Beyond T2 with three-electron density matrices: hydroxyborane (H₂BOH), (6e, 6o)

The model geometry is planar Cs, with these bond lengths in Å: B–O 1.35; B–H1 1.20; B–H2 1.21; O–H3 0.96. Angles: H1–B–O 117°, H2–B–O 121°, H3–O–B 114°. Dihedral: H1–B–O–H3 180°. H is the Coulomb Hamiltonian of 6 electrons in the 6 natural orbitals of a ¹A′ CASSCF/def2-SVP solution, with 5 inner orbitals (5 a′) kept full. This finite model is defined by its integrals in double precision, and its lower bounds say nothing about the continuum.

Orbitals (Cs labels; main atomic weights; outer means beyond the valence shells):
1 (a′): σ(B–H1); H1 1s 47%, B 2p 34%
2 (a″): π(B–O); O 2p 87%, B 2p 12%
3 (a′): σ(O–H3); O 2p 60%, H3 1s 29%
4 (a′): σ*(O–H3); H3 1s 58%, O 2p 22%
5 (a″): partly outer O p
6 (a′): σ*(B–H1); H1 1s 47%, B 2p 24%

The determinant Φ with occupations |222000⟩ lies at −101.2489 hartree. E is H's lowest singlet eigenvalue, in millihartree (mEh) from there, and −E will be called the correlation energy. How much of the gap that the two-electron conditions leave do the four three-electron conditions close, and which of them matter?

Energy bounds are rounded outwards (lower ones down, upper ones up). The gaps and percentages that follow come from the printed numbers, and are rounded up where marked ≤.

⟨H⟩ is linear in the one- and two-electron density matrices (the moments), so its minimum under conditions that every state obeys is a lower bound, here certified in interval arithmetic. The minimizing moments are called the optimum. With annihilators a, occupations n = a†a and their total N, ⟨B†B⟩ ≥ 0 for any linear combination B of monomials aa (D), a†a† (Q) or a†a (G). For aaa (T1) or a†aa (T2), the three-electron terms cancel in ⟨B†B + BB†⟩ ≥ 0. The moments are spin-invariant, and obey the sum rules ⟨X(N − 6)⟩ = ⟨XS_z⟩ = 0 for X = 1 or a†a.

Full CI (95 ¹A′ functions) gives a state Ψ with the leading weights |222000⟩ 0.971, |220200⟩ 0.0071, |022002⟩ 0.0068, |202020⟩ 0.0068, |211110⟩ 0.0061, |121002⟩ 0.00095. Ψ proves E ≤ −63.6493 and is numerically exact, so a lower bound's gap to that is its own slack. With two-electron moments alone:
conditions | E ≥ | gap | gap over −E | seconds
DQG | −65.586 | 1.9367 | 3.0% | 0.1
DQG+T1 | −64.153 | 0.5037 | 0.79% | 0.2
DQG+T1+T2 | −63.7582 | 0.1089 | 0.17% | 0.8

T1 and T2 each ask only that a sum of two squares be positive. With three-electron moments as further unknowns, each square can be held positive alone: ⟨B†B⟩ ≥ 0 for B of type aaa (D3) and a†a†a† (Q3), which add up to T1, and a†aa (E3) and a†a†a (F3), which add up to T2. The sum rules, now also with X = a†a†aa, tie the 20 electron triples to the 15 pairs. The unknowns grow from 204 to 1,579, and the new conditions are matrices of these sizes, by spatial symmetry.
operators | a′ | a″
D3, Q3, spin 1/2 | 36 | 34
D3, Q3, spin 3/2 | 8 | 12
E3, F3, spin 1/2 | 112 | 104
E3, F3, spin 3/2 | 44 | 46

Each line below adds some of them to DQG+T1+T2. An eigenvalue is the least value of a condition's mean square over B with coefficients of norm 1, and the last column has those below −10⁻⁵ of the conditions left out, at the optimum found. That optimum is uncertified. Its three-electron moments do not enter ⟨H⟩ and need not be unique, so one violated inequality can sometimes be mended at no cost, even where the whole condition cannot.
added | E ≥ | gap over −E | share of the DQG+T1+T2 gap closed | seconds | eigenvalues
D3 and Q3 | −63.7580 | 0.17% | 0.2% | 5.5 | E3 −0.00058, F3 −0.00063
E3 | −63.6509 | 0.0025% | 99% | 7.0 | Q3 −0.00011, F3 −0.00018
F3 | −63.6510 | 0.0027% | 98% | 6.9 | D3 −0.00007, E3 −0.00011
E3 and F3 | −63.6495 | ≤ 0.00032% | 99.8% | 8.0 | –
all four | −63.6495 | ≤ 0.00032% | 99.8% | 8.6 | –

With D3 and Q3, the optimum violates F3, for example on orbitals 2 [π(B–O)], 3 [σ(O–H3)], 4 [σ*(O–H3)] and 5 [partly outer O p]. Take B₁ = a†₄↑a†₅↑a₂↓, B₂ = a†₃↑a†₅↑a₅↓ and B₃ = a†₂↑a†₅↑a₄↓.
rounded mean of | Ψ | optimum
B₁†B₁ = n₂↓(1−n₄↑)(1−n₅↑) = n₂↓ − n₂↓n₄↑ − n₂↓n₅↑ + n₂↓n₄↑n₅↑ | 0.978640 | 0.978547
B₂†B₂ = (1−n₃↑)(1−n₅↑)n₅↓ | 0.001929 | 0.001980
B₃†B₃ = (1−n₂↑)n₄↓(1−n₅↑) | 0.000121 | 0.000106
B₁†B₂ = (1−n₅↑)a†₂↓a†₃↑a₅↓a₄↑ | 0.043413 | 0.043808
B₁†B₃ = −(1−n₅↑)a†₂↑a†₂↓a₄↓a₄↑ | 0.010856 | 0.010194
B₂†B₃ = −(1−n₅↑)a†₂↑a†₅↓a₄↓a₃↑ | 0.000481 | 0.000426
For B = B₁ − 16B₂ − 22B₃, the last column gives ⟨B†B⟩ = 0.978547 + 256×0.001980 + 484×0.000106 − 32×0.043808 − 44×0.010194 + 704×0.000426 = −0.013757, against 0.002772 in Ψ. T2 lets this pass, because the optimum's ⟨BB†⟩ is about 0.72, which makes up for it. Imposing this 3×3 block alone gains next to nothing.

The optima can be compared with Ψ. In this selection, n with no arrow counts both spins, and S is an orbital's spin.
rounded mean of | Ψ | all four | DQG+T1+T2 | DQG
n₁ | 1.984 | 1.984 | 1.984 | 1.984
n₂ | 1.979 | 1.979 | 1.979 | 1.978
n₃ | 1.977 | 1.977 | 1.977 | 1.976
n₄ | 0.022 | 0.022 | 0.022 | 0.023
n₅ | 0.021 | 0.021 | 0.021 | 0.022
n₆ | 0.016 | 0.016 | 0.016 | 0.016
a†₄↑a†₄↓a₃↓a₃↑ | −0.085 | −0.085 | −0.085 | −0.090
a†₆↑a†₆↓a₁↓a₁↑ | −0.083 | −0.083 | −0.083 | −0.084
a†₅↑a†₅↓a₂↓a₂↑ | −0.083 | −0.083 | −0.083 | −0.089
S₂·S₅ | −0.004 | −0.004 | −0.004 | −0.004
S₃·S₄ | −0.004 | −0.004 | −0.004 | −0.004

So −63.6495 ≤ E ≤ −63.6493. The three-electron conditions close the gap to 0.0002 mEh, for 11 times the run time.